Bounds on ground-state correlations in the ionic Hubbard model on the chain at n = 7/6

Spin-½ electrons move on an infinite one-dimensional lattice with sites A and B in each cell. Each cell's bonds, with the far end's cell offset in brackets, are A–B, B–A(1). Each site has two bonds.

  H = −Σ_bonds t T_ij + Σ_sites [U d_i + ε n_i],

with T_ij = Σ_σ (c†_iσ c_jσ + h.c.), n_i = n_i↑ + n_i↓ and d_i = n_i↑ n_i↓. Here t = 1 and U = 6; ε = 2 on A; ε = −2 on B. There are n = 7/6 electrons per site, or 7/3 per cell, and e is the ground-state energy per site. What can be proved about ⟨d(A0)⟩ and ⟨n(A0)⟩ and about other local means, in any ground state averaged over the translations and point symmetries of H? Sites are named by position, so B1 is site B of cell 1.

Bounds and proved ranges are rounded outwards (lower ends down, upper ends up). Percentages and ratios come from the printed numbers.

Averaging also over spin rotations changes none of the means bounded here. The state's expectation values (moments) have the given density, and obey four more kinds of constraint. Minimizing and maximizing a mean over all symmetric moments that do so is a semidefinite program, whose dual certifies the range.

Positivity: ⟨O†O⟩ ≥ 0 for every O on one bond, and for all linear combinations of the following. Operators are taken from windows: those of radius 0 to 5, counted in bonds, around the site B0 hold 1, 3, 5, 7, 9 and 11 sites. The largest supplies c_i; b_i. That of radius 3 supplies S_i; {n_i, n_i²}; c_i c_i; c†_i c_j; c_i c_j; ñ_i c_j; S_i c_j; c†_i c_j c_j; S_i S_j; S_i c_l. Here a pair i, j is a bond; l is two bonds from i; ñ_i = n_i − 1; b_iσ = (2n_i,−σ − 1)c_iσ; S is the spin. Adjoints and all spin components are included. Positivity is also imposed for all O on the sites A0 B0 A1 and B0 A1 B1. These involve 717 moments and give e ≥ 0.0205.

Energy: a ground state lies below every trial state. Uncorrelated sites, filled at random so as to minimize just the on-site terms, have energy 2/3. A Hartree–Fock state (local spins up to 0.37, a net spin of 0.08 per site) gives e ≤ 0.1956. Matrix-product states of bond dimension 16, 40 and 100 give e ≤ 0.0595, 0.0574 and 0.0569. So the moments' energy is held below 0.0569.

Stationarity: ⟨[H, O]⟩ = 0 for every number-conserving O. A search among O of low degree gave 32 independent equations with no new moments, raising the bound to 0.0232. Examples follow. We write P_ij = c†_i↑ c†_i↓ c_j↓ c_j↑ + h.c., X_ij = Σ_σ (c†_iσ c_jσ + h.c.) n_i,−σ, Y_ij = Σ_σ (c†_iσ c_jσ + h.c.)(n_i,−σ − n_j,−σ)², S_ij = ½ c†_i σ c_j + h.c. (σ being the Pauli matrices) and R_kij = c†_k↑ c†_k↓ (c_i↓ c_j↑ + c_j↓ c_i↑) + h.c.
O = Σ_σ n_i,−σ c†_iσ c_jσ − h.c., with i = A1, j = B1, gives after merging equivalent terms
  4⟨d(A1)⟩ − ⟨n(A1) n(B1)⟩ + 4⟨S(A1)·S(B1)⟩ + 2⟨P(A1,B1)⟩ + 7⟨X(A1,B1)⟩ − 3⟨X(B1,A1)⟩ + 3⟨Y(A1,B1)⟩ + ⟨X(A1,A2)⟩ − 0.5⟨n(A1) T(B0,B1)⟩ + 2⟨S(A1)·S(B0,B1)⟩ + ⟨R(A1,B0,B1)⟩ = 0.
From the best trial state's unrounded means these terms are about 0.191, −1.198, −0.870, 0.105, 2.233, −2.301, 2.098, −0.020, 0.225, −0.634 and 0.170, with sum −0.001. Without stationarity, the moments found at the lowest and highest ⟨d(A0)⟩ make it −1.19 and 1.02.
O = Σ_σ c†_iσ c_jσ − h.c., with i = B1, j = A1, gives after merging equivalent terms
  −2⟨n(A1)⟩ + 2⟨n(B1)⟩ − 4⟨T(A1,B1)⟩ − 6⟨X(A1,B1)⟩ + 6⟨X(B1,A1)⟩ − ⟨T(A1,A2)⟩ + ⟨T(B0,B1)⟩ = 0.
From the best trial state's unrounded means these terms are about −1.76, 2.91, −3.66, −1.91, 4.60, 0.17 and −0.35, which cancel to two decimals. Without stationarity, the moments found at the lowest and highest ⟨d(A0)⟩ make it 1.13 and −1.06.
O = Σ_σ n_i,−σ c†_iσ c_jσ − h.c., with i = B1, j = A1, gives after merging equivalent terms
  4⟨d(B1)⟩ − ⟨n(A1) n(B1)⟩ + 4⟨S(A1)·S(B1)⟩ + 2⟨P(A1,B1)⟩ − 3⟨X(A1,B1)⟩ − ⟨X(B1,A1)⟩ + 3⟨Y(A1,B1)⟩ + ⟨X(B0,B1)⟩ − 0.5⟨n(B1) T(A1,A2)⟩ + 2⟨S(B1)·S(A1,A2)⟩ + ⟨R(B1,A1,A2)⟩ = 0.
From the best trial state's unrounded means these terms are about 1.87, −1.20, −0.87, 0.11, −0.96, −0.77, 2.10, −0.31, 0.21, −0.31 and 0.13, which cancel to two decimals. Without stationarity, the moments found at the lowest and highest ⟨d(A0)⟩ make it 0.60 and −0.68.

Stability: the state is a ground state of H − μN for some chemical potential μ, so ⟨O†[H − μN, O]⟩ ≥ 0. This is imposed for linear combinations of one-site operators from the window of radius 3. Since μ is unknown, they have to conserve N. For Hermitian O it is the sum rule ⟨[O, [H, O]]⟩ ≥ 0:
  O = d(A0) gives 2⟨X(A0,B0)⟩ ≥ 0;
  O = n(A0) gives 2⟨T(A0,B0)⟩ ≥ 0.

The table has the proved ranges as constraints are added, and then as some are weakened again.
constraints | ⟨d(A0)⟩ | ⟨n(A0)⟩ | seconds
single bonds and energy | 0.0000 to 0.2896 | 0.575 to 1.194 | <0.1
positivity and energy | 0.0135 to 0.0999 | 0.779 to 0.985 | 3
+ stationarity | 0.0373 to 0.0698 | 0.851 to 0.910 | 3
+ stability | 0.0373 to 0.0698 | 0.851 to 0.910 | 3
all four, with the mean-field ceiling 0.1956 | 0.0224 to 0.1263 | 0.783 to 0.978 | 3
no energy ceiling | 0.0008 to 0.6879 | 0.587 to 1.601 | 3
no energy ceiling and no stability | 0.0008 to 0.9691 | 0.529 to 1.969 | 3
For ⟨d(A0)⟩, stationarity narrows the range by 62%. With no ceiling it is 21 times as wide, and there stability cuts 29% of the range. For ⟨n(A0)⟩, stationarity narrows the range by 71%. With no ceiling it is 17 times as wide, and there stability cuts 30% of the range.

With all constraints, the proved ranges are these, beside uncertified values.
mean | bonds apart | proved range | best trial state | mean field
⟨n(A0)⟩ | 0 | 0.851 to 0.910 | 0.878 | 0.850
⟨n(B0)⟩ | 0 | 1.423 to 1.482 | 1.455 | 1.484
⟨d(A0)⟩ | 0 | 0.0373 to 0.0698 | 0.0477 | 0.0402
⟨d(B0)⟩ | 0 | 0.435 to 0.498 | 0.469 | 0.507
⟨T(A0,B0)⟩ | 1 | 0.879 to 0.973 | 0.915 | 0.813
⟨T(B0,B1)⟩ | 2 | −0.519 to −0.135 | −0.348 | −0.411
⟨T(A0,A1)⟩ | 2 | −0.319 to −0.020 | −0.168 | −0.141
⟨S(A0)·S(B0)⟩ | 1 | −0.248 to −0.175 | −0.218 | −0.138
⟨S(A0)·S(A1)⟩ | 2 | −0.107 to 0.156 | 0.043 | 0.140
⟨S(B0)·S(B1)⟩ | 2 | −0.084 to 0.061 | 0.009 | 0.031
⟨S(A0)·S(B1)⟩ | 3 | −0.203 to 0.205 | −0.007 | −0.078
⟨n(A0) n(B0)⟩ | 1 | 1.164 to 1.222 | 1.198 | 1.173
⟨n(B0) n(B1)⟩ | 2 | 1.935 to 2.204 | 2.085 | 2.168
⟨n(A0) n(A1)⟩ | 2 | 0.694 to 0.838 | 0.763 | 0.712
⟨n(A0) n(B1)⟩ | 3 | 1.178 to 1.375 | 1.275 | 1.260
⟨P(A0,B0)⟩ | 1 | 0.046 to 0.062 | 0.053 | 0.077

The sign of the spin correlation is antiferromagnetic for ⟨S(A0)·S(B0)⟩, and left open for ⟨S(A0)·S(A1)⟩, ⟨S(B0)·S(B1)⟩ and ⟨S(A0)·S(B1)⟩. The ranges prove, for instance, ⟨n(B0)⟩ > ⟨n(A0)⟩, ⟨d(B0)⟩ > ⟨d(A0)⟩ and ⟨n(B0) n(B1)⟩ > ⟨n(A0) n(A1)⟩. They exclude the mean-field value of ⟨n(A0)⟩, ⟨n(B0)⟩, ⟨d(B0)⟩, ⟨T(A0,B0)⟩, ⟨S(A0)·S(B0)⟩ and ⟨P(A0,B0)⟩. The energy itself is known to 5.5% of the 0.6098 gained over the uncorrelated sites: 0.0232 ≤ e ≤ 0.0569.